Matching powers in a factorization for a hindered plane rotor

(a) A plane rotor has H = −d²/dθ² + V with V = −67/32 − (1/4) cos θ − (19/8) cos 2θ − (3/4) cos 3θ − (9/32) cos 4θ, on 2π-periodic functions and in units of its rotational constant. E₀ is its lowest energy. Choose the factorization so as to cancel as much of V as possible. Does it give E₀ exactly?
(b) As in (a), with V = −71/32 − (1/4) cos θ − (5/2) cos 2θ − (3/4) cos 3θ − (9/32) cos 4θ.

Bounds are rounded outwards (lower ones down, upper ones up). Gaps and percentages come from the rounded numbers as printed.

(a) The ground state has no node, so work among states even in θ. With c = cos θ ∈ [−1, 1], V = −9c⁴/4 − 3c³ − 5c²/2 + 2c.

For real W(θ), integrating ‖ψ′ + Wψ‖² by parts gives H = A†A + U, with A = d/dθ + W and U = V + W′ − W². As A†A ≥ 0, E₀ ≥ inf U, and a number lies under U if the difference can be written with no negative term. Take W = (ac + b) sin θ, and cancel the coefficients in U of
  c⁴: a² − 9/4 = 0, take a = 3/2
  c³: 2ab − 3 = 3b − 3 = 0, so b = 1

With W = (3c/2 + 1) sin θ,
  W′ = 3c² + c − 3/2 and W² = −9c⁴/4 − 3c³ + 5c²/4 + 3c + 1
  U = −3c²/4 − 5/2
  U + 13/4 = 3/4 − 3c²/4 = (3/4)(1 − c²) ≥ 0
so E₀ ≥ −13/4 = −3.25, though not with equality, as U isn't constant.

It pays to cancel less. For W = (8c/5 + 1) sin θ,
  W′ = 16c²/5 + c − 8/5 and W² = −64c⁴/25 − 16c³/5 + 39c²/25 + 16c/5 + 1
  U = 31c⁴/100 + c³/5 − 43c²/50 − c/5 − 13/5
  U + 63/20 = 31c⁴/100 + c³/5 − 43c²/50 − c/5 + 11/20 = (c + 1)(1 − c)[(1 − c)(31c/100 + 51/100) + 1/25] ≥ 0
so E₀ ≥ −63/20 = −3.15.

Upper bound. The mean energy of any trial state is at least E₀. Take ψ = 1 + 2c, so that ψ′ = −2 sin θ. Averaging over the normalized measure, ⟨cⁿ⁺²⟩/⟨cⁿ⟩ = (n + 1)/(n + 2) and odd moments vanish, so ⟨c²⟩ = 1/2, ⟨c⁴⟩ = 3/8 and ⟨c⁶⟩ = 5/16. Then
  norm = ⟨4c² + 4c + 1⟩ = 2 + 1 = 3
  kinetic = ⟨−4c² + 4⟩ = −2 + 4 = 2
  potential = ⟨−9c⁶ − 21c⁵ − 97c⁴/4 − 5c³ + 11c²/2 + 2c⟩ = −45/16 − 291/32 + 11/4 = −293/32
and E₀ ≤ (2 − 293/32)/3 = −229/96 < −2.385.

A more flexible state does better. Take ψ = 1 + 3c + 4c², so that ψ′ = (−8c − 3) sin θ. With ⟨c⁸⟩ = 35/128 as well,
  norm = ⟨16c⁴ + 24c³ + 17c² + 6c + 1⟩ = 6 + 17/2 + 1 = 31/2
  kinetic = ⟨−64c⁴ − 48c³ + 55c² + 48c + 9⟩ = −24 + 55/2 + 9 = 25/2
  potential = ⟨−36c⁸ − 102c⁷ − 601c⁶/4 − 185c⁵/2 − 59c⁴/4 + 16c³ + 19c²/2 + 2c⟩ = −315/32 − 3005/64 − 177/32 + 19/4 = −3685/64
and E₀ ≤ (25/2 − 3685/64)/(31/2) = −2885/992 < −2.908.

So −3.150 ≤ E₀ ≤ −2.908, a gap of 9.1% of the zero-point energy (2.66). Numerically (uncertified) E₀ ≈ −3.0926. On the same scale the lower bounds −3.250 and −3.150 miss it by 5.9% and 2.2%, and the upper bounds −2.385 and −2.908 by 27% and 6.9%.

(b) With c = cos θ ∈ [−1, 1], V = −9c⁴/4 − 3c³ − 11c²/4 + 2c.

Take W = (ac + b) sin θ, and cancel the coefficients in U of
  c⁴: a² − 9/4 = 0, take a = 3/2
  c³: 2ab − 3 = 3b − 3 = 0, so b = 1

With W = (3c/2 + 1) sin θ,
  W′ = 3c² + c − 3/2 and W² = −9c⁴/4 − 3c³ + 5c²/4 + 3c + 1
  U = −c² − 5/2
  U + 7/2 = 1 − c² ≥ 0
so E₀ ≥ −7/2 = −3.5, though not with equality, as U isn't constant.

It pays to cancel less. For W = (17c/10 + 1) sin θ,
  W′ = 17c²/5 + c − 17/10 and W² = −289c⁴/100 − 17c³/5 + 189c²/100 + 17c/5 + 1
  U = 16c⁴/25 + 2c³/5 − 31c²/25 − 2c/5 − 27/10
  U + 27/8 = 16c⁴/25 + 2c³/5 − 31c²/25 − 2c/5 + 27/40 = (16/25)(c² + 5c/16 − 1)² + (9/400)(c + 1)(1 − c) + 1/80 ≥ 0
so E₀ ≥ −27/8 = −3.375.

Upper bound. Take ψ = 1 + 3c, so that ψ′ = −3 sin θ. Averaging over the normalized measure, ⟨cⁿ⁺²⟩/⟨cⁿ⟩ = (n + 1)/(n + 2) and odd moments vanish, so ⟨c²⟩ = 1/2, ⟨c⁴⟩ = 3/8 and ⟨c⁶⟩ = 5/16. Then
  norm = ⟨9c² + 6c + 1⟩ = 9/2 + 1 = 11/2
  kinetic = ⟨−9c² + 9⟩ = −9/2 + 9 = 9/2
  potential = ⟨−81c⁶/4 − 81c⁵/2 − 45c⁴ − 3c³/2 + 37c²/4 + 2c⟩ = −405/64 − 135/8 + 37/8 = −1189/64
and E₀ ≤ (9/2 − 1189/64)/(11/2) = −901/352 < −2.559.

A more flexible state does better. Take ψ = 1 + 3c + 4c², so that ψ′ = (−8c − 3) sin θ. With ⟨c⁸⟩ = 35/128 as well,
  norm = ⟨16c⁴ + 24c³ + 17c² + 6c + 1⟩ = 6 + 17/2 + 1 = 31/2
  kinetic = ⟨−64c⁴ − 48c³ + 55c² + 48c + 9⟩ = −24 + 55/2 + 9 = 25/2
  potential = ⟨−36c⁸ − 102c⁷ − 617c⁶/4 − 197c⁵/2 − 19c⁴ + 29c³/2 + 37c²/4 + 2c⟩ = −315/32 − 3085/64 − 57/8 + 37/8 = −3875/64
and E₀ ≤ (25/2 − 3875/64)/(31/2) = −3075/992 < −3.099.

So −3.375 ≤ E₀ ≤ −3.099, a gap of 10% of the zero-point energy (2.71). Numerically (uncertified) E₀ ≈ −3.2931. On the same scale the lower bounds −3.500 and −3.375 miss it by 7.6% and 3.0%, and the upper bounds −2.559 and −3.099 by 27% and 7.2%.